An infinite trigonal-prismatic (1H) layer of SnF₂, with a cell of 6 bohr and model ions

The sheet has two axes of 6 bohr at 120°, and each cell holds Sn at (0, 0, 0) and F at (1/3, 2/3, 2.6), (1/3, 2/3, −2.6), given as two fractions of those axes and a height z in bohr. The atoms are clamped model ions, with Z = 4, r_c = 1.1 for Sn, and Z = 7, r_c = 0.49 for F. They repel as point charges, and attract an electron by −Z[erf(2r/r_c + 2) + erf(2r/r_c − 2)]/2r. Electrons, N = 18 per cell, move in all of three-dimensional space with kinetic energy p²/2 and repulsion 1/r (atomic units). Bound the ground-state energy per cell, e, in the limit of large periodic supercells.

Bounds are rounded outwards (lower ones down, upper ones up). Gaps and percentages come from the printed numbers.

From below. Replace the repulsion by erf(r/s)/r with s = 1.1, which is smaller and has a positive Fourier transform. Its energy then lies above its tangent at any reference charge (Onsager). Neutralize each ion by Gaussian clouds ∝ exp(−r²/w²), with the charges Sn 2 (w = 2.3) + 2 (w = 3); F 3.9 (w = 1.1) + 3.1 (w = 1.3). The electrons become independent, and a cloud of charge q adds q erf(r/√(w² + s²))/r to its ion's potential, which makes it short-ranged:

r | 0.3 | 0.7 | 1 | 2 | 3
Sn | 1.3 | 0.69 | −0.068 | −0.62 | −0.19
F | 1.6 | −4.3 | −2.7 | −0.28 | −0.021

The constants per cell are −N/(s√π) = −9.232 for the electrons' self-energy, −29.846 for the clouds', and 2.272 from the leftover repulsions Σqq′ erfc(d/√(w² + w′² + s²))/d between sites at distance d. They come from these pairs, at unrounded d:

pair | d | number per cell | energy
Sn–F | 4.331 | 6 | 1.980
F–F | 5.200 | 1 | 0.003
Sn–Sn | 6.000 | 3 | 0.257
F–F | 6.000 | 6 | 0.002
Sn–F | 7.400 | 6 | 0.027
others | – | – | 0.003

Neumann walls can only lower the levels, so cut space at a centred slab of thickness 13. Outside it the potential exceeds −0.0030, so nothing there lies below the Fermi level, −0.0380. Each screened ion's potential is negative from the walls on, so adding its mirror images lowers the potential inside and makes it periodic. Those bands are certified with 3850 cosine and plane waves, where a Schur complement for the others costs 0.038, and on 64 k-points, where concavity in k costs 0.069. With both allowances they sum to at least −10.325, and the occupied ones, with all but the farthest waves' part of that complement, are:

band | parity | near k = 0 | sampled range | electrons | energy
1 | even in z | −1.488 | −1.488 to −1.485 | 2 | −2.972
2 | odd in z | −1.483 | −1.483 to −1.480 | 2 | −2.962
3 | even in z | −0.471 | −0.471 to −0.417 | 2 | −0.886
4 | even in z | −0.298 | −0.399 to −0.298 | 2 | −0.747
5 | odd in z | −0.298 | −0.371 to −0.298 | 2 | −0.694
6 | even in z | −0.297 | −0.371 to −0.297 | 2 | −0.660
7 | odd in z | −0.277 | −0.327 to −0.277 | 2 | −0.601
8 | odd in z | −0.277 | −0.287 to −0.276 | 2 | −0.562
9 | even in z | −0.182 | −0.182 to −0.038 | 1.97 | −0.168
10 | odd in z | −0.052 | −0.052 to 0.202 | 0.03 | −0.002
The energies total −10.254. Concavity, the farthest waves and rounding take off another 0.071.

From above. Take Bloch orbitals that vanish on the walls (3687 waves, periodic parts frozen around each of 16 k-points). Confining the electric field to the slab can only raise its energy (Thomson), which bounds the electrostatics by an Ewald sum over mirror images, whose cores only repel. The freezing damps exchange at separation r by no more than a factor 1 − (r/11)², and what lies beyond is negative and dropped.

trial state | kinetic | ions and Hartree ≤ | exchange ≤ | e ≤ | time
unpolarized | 16.772 | −48.896 | −7.055 | −39.17 | 22 s

The lower bound depends on the clouds as follows, each with its own s. The sums list the three constants in the order above, and gaps are relative to the trial state's exchange energy.

clouds | s | constants + bands | e ≥ | gap to −39.17, over 7.055 | time
points (w = 0) | 1.7 | −5.974 − 37.834 + 0.012 − 9.655 | −53.46 | 203% | 22 s
Sn 4 (w = 2.6); F 7 (w = 1.2) | 1.1 | −9.232 − 29.691 + 2.014 − 10.230 | −47.14 | 113% | 20 s
Sn 2 (w = 2.3) + 2 (w = 3); F 3.9 (w = 1.1) + 3.1 (w = 1.3) | 1.1 | −9.232 − 29.846 + 2.272 − 10.325 | −47.14 | 113% | 21 s

At fixed clouds, s trades two losses, measured here in the best trial state: the dropped repulsion erfc(r/s)/r, mirror images included, and the energy of the density's fluctuations about its mean.

s | dropped repulsion | fluctuations | constants + bands | e ≥
0.5 | 0.700 | 13.8 | −20.311 − 33.965 + 1.810 − 3.535 | −56.01
0.77 | 1.67 | 7.31 | −13.189 − 32.295 + 1.970 − 5.411 | −48.93
1.1 | 3.34 | 4.06 | −9.232 − 29.846 + 2.272 − 10.325 | −47.14
1.4 | 5.16 | 2.66 | −7.254 − 27.532 + 2.659 − 16.134 | −48.27
1.7 | 7.17 | 1.86 | −5.974 − 25.315 + 3.174 − 22.208 | −50.33

The walls can also be moved in. The spreads are the electrons' uncertified rms z.

slab | potential outside ≥ | e ≥ (Neumann) | spread | e ≤ (Dirichlet) | spread
10 | −0.13 | −47.39 | some at the floor | −38.87 | 2.48
11 | −0.036 | −47.19 | 2.56 | −39.08 | 2.52
13 | −0.0030 | −47.14 | 2.54 | −39.17 | 2.56

So −47.14 ≤ e ≤ −39.17, a gap of 0.443 per electron. Per cell it is 113% of the trial exchange energy and 20% of the upper bound's size. Narrowing the slab to 10 costs 0.25 below and 0.30 above, and there the proved floor outside, which is not sharp, limits the Fermi level. At s = 1.1 the two losses make up 41.9% and 50.9% of the gap, and the band sum's allowances 1.3%, which leaves 5.9% for the rest.